Which solvable potential comes closest to a sum of two powers?

In the continuum in three dimensions, H = −∇² + V(r) (ħ = 1, mass ½), with V(r) = r⁴ + 0.2√r. With n radial nodes, bound the levels (n = 0, ℓ = 3), (n = 0, ℓ = 4), (n = 0, ℓ = 6) and (n = 2, ℓ = 3) by pointwise comparison with solvable potentials. Errors, in brackets, are relative to the kinetic energy.

Bounds are rounded outwards (lower ones down, upper ones up). Errors and the gap come from the printed numbers.

Let U be V plus the centrifugal term. If U − W ≥ c everywhere, min–max puts each level above c plus W's level, and U − W ≤ c puts it below. Each c is proved in interval arithmetic, for rounded parameters. Only some of the forms tried are listed. On each side the last is the best, leaving aside any that barely improves on a simpler one. Errors are measured from the middle of the node count's interval.

For n = 0, ℓ = 3, U = r⁴ + 0.2√r + 12/r², and a validated node count gives 15.158 < E < 15.159, with a kinetic energy near 9.97.
- The oscillator form, W = s(s − 1)/r² + b²r², has the level b(4n + 2s + 1). With s = 4 and b = 2.09: W = 12/r² + 4.3681r² and U − W ≥ −4.528, tightest at r ≈ 1.5. Adding 2.09·9 ≈ 18.810 gives E ≥ 14.28 (8.8%).
- The Morse form, W = α²b²(e^(−2α(r − s)) − 2e^(−α(r − s))), has the level −α²(b − n − ½)² if b > n + ½, on the whole line, which only lowers it. With α = 0.25, s = 1.35 and b = 78.1: W = 381.225625[e^(−0.5(r − 1.35)) − 2e^(−0.25(r − 1.35))] and U − W ≥ 391.217, tightest at r ≈ 1.0. Adding −(0.25·77.6)² ≈ −376.360 gives E ≥ 14.85 (3.1%).
- From below, the search found no gain from moving s away from 4 in the oscillator form.
- The trigonometric Rosen–Morse form, W = s(s − 1)α²/sin²(αr) − bα cot(αr), has the level −b²/(2n + 2s)² + α²(n + s)² inside a wall at π/α. With α = 1, s = 4.91 and b = 9.16: W = 19.1981/sin²(r) − 9.16 cot(r) and U − W ≤ −7.906, tightest at r ≈ 1.2 and 1.8. Adding 4.91² − (9.16/9.82)² ≈ 23.238 gives E ≤ 15.34 (1.8%).
The gap is 4.9%. This is how far the two best curves lie from U:
r | 0.79 | 1.1 | 1.4 | 1.7 | 2
probability inside r | 2% | 17% | 51% | 84% | 97%
Morse, below | 1.195 | 0.014 | 0.150 | 0.098 | 0.716
trigonometric Rosen–Morse, above | 1.269 | 0.012 | 0.083 | 0.041 | 0.222

For n = 0, ℓ = 4, U = r⁴ + 0.2√r + 20/r², and a validated node count gives 19.545 < E < 19.546, with a kinetic energy near 12.9.
- Oscillator, with s = 5 and b = 2.23: W = 20/r² + 4.9729r² and U − W ≥ −5.932, tightest at r ≈ 1.6. Adding 2.23·11 ≈ 24.530 gives E ≥ 18.59 (7.4%).
- Morse, with α = 0.25, s = 1.47 and b = 84: W = 441[e^(−0.5(r − 1.47)) − 2e^(−0.25(r − 1.47))] and U − W ≥ 455.025, tightest at r ≈ 1.2. Adding −(0.25·83.5)² ≈ −435.766 gives E ≥ 19.25 (2.3%).
- Trigonometric Rosen–Morse, with α = 0.96, s = 5.78 and b = 8.91: W = 25.46233344/sin²(0.96r) − 8.5536 cot(0.96r) and U − W ≤ −10.515, tightest at r ≈ 1.2 and 1.8. Adding 5.5488² − (8.91/11.56)² ≈ 30.1951 gives E ≤ 19.69 (1.1%).

For n = 0, ℓ = 6, U = r⁴ + 0.2√r + 42/r², and a validated node count gives 29.074 < E < 29.075, with a kinetic energy near 19.2.
- Oscillator, with s = 7 and b = 2.46: W = 42/r² + 6.0516r² and U − W ≥ −8.9, tightest at r ≈ 1.7. Adding 2.46·15 ≈ 36.90 gives E ≥ 28.0 (5.6%).
- Morse, with α = 0.21, s = 1.66 and b = 134: W = 791.8596[e^(−0.42(r − 1.66)) − 2e^(−0.21(r − 1.66))] and U − W ≥ 814.871, tightest at r ≈ 1.4 and 2.0. Adding −(0.21·133.5)² ≈ −785.9612 gives E ≥ 28.90 (0.91%).
- Trigonometric Rosen–Morse, with α = 0.86, s = 7.99 and b = 14: W = 41.30673396/sin²(0.86r) − 12.04 cot(0.86r) and U − W ≤ −17.266, tightest at r ≈ 1.4 and 2.0. Adding 6.8714² − (14/15.98)² ≈ 46.449 gives E ≤ 29.19 (0.60%).

For n = 2, ℓ = 3, U = r⁴ + 0.2√r + 12/r², and a validated node count gives 37.28 < E < 37.29, with a kinetic energy near 24.7.
- Oscillator, with s = 4 and b = 2.58: W = 12/r² + 6.6564r² and U − W ≥ −10.81, tightest at r ≈ 1.8. Adding 2.58·17 ≈ 43.86 gives E ≥ 33.0 (17%).
- Morse, with α = 0.29, s = 1.35 and b = 67: W = 377.5249[e^(−0.58(r − 1.35)) − 2e^(−0.29(r − 1.35))] and U − W ≥ 385.55, tightest at r ≈ 0.81 and 2.1. Adding −(0.29·64.5)² ≈ −349.88 gives E ≥ 35.6 (6.8%).
- Trigonometric Rosen–Morse, with α = 0.95, s = 4.84 and b = 12.9: W = 16.773504/sin²(0.95r) − 12.255 cot(0.95r) and U − W ≤ −3.045, tightest at r ≈ 0.84 and 2.2. Adding 6.498² − (12.9/13.68)² ≈ 41.33 gives E ≤ 38.3 (4.1%).

By these comparisons, the step from (n = 0, ℓ = 6) up to (n = 2, ℓ = 3) is between 6.4 and 9.4, which proves their order.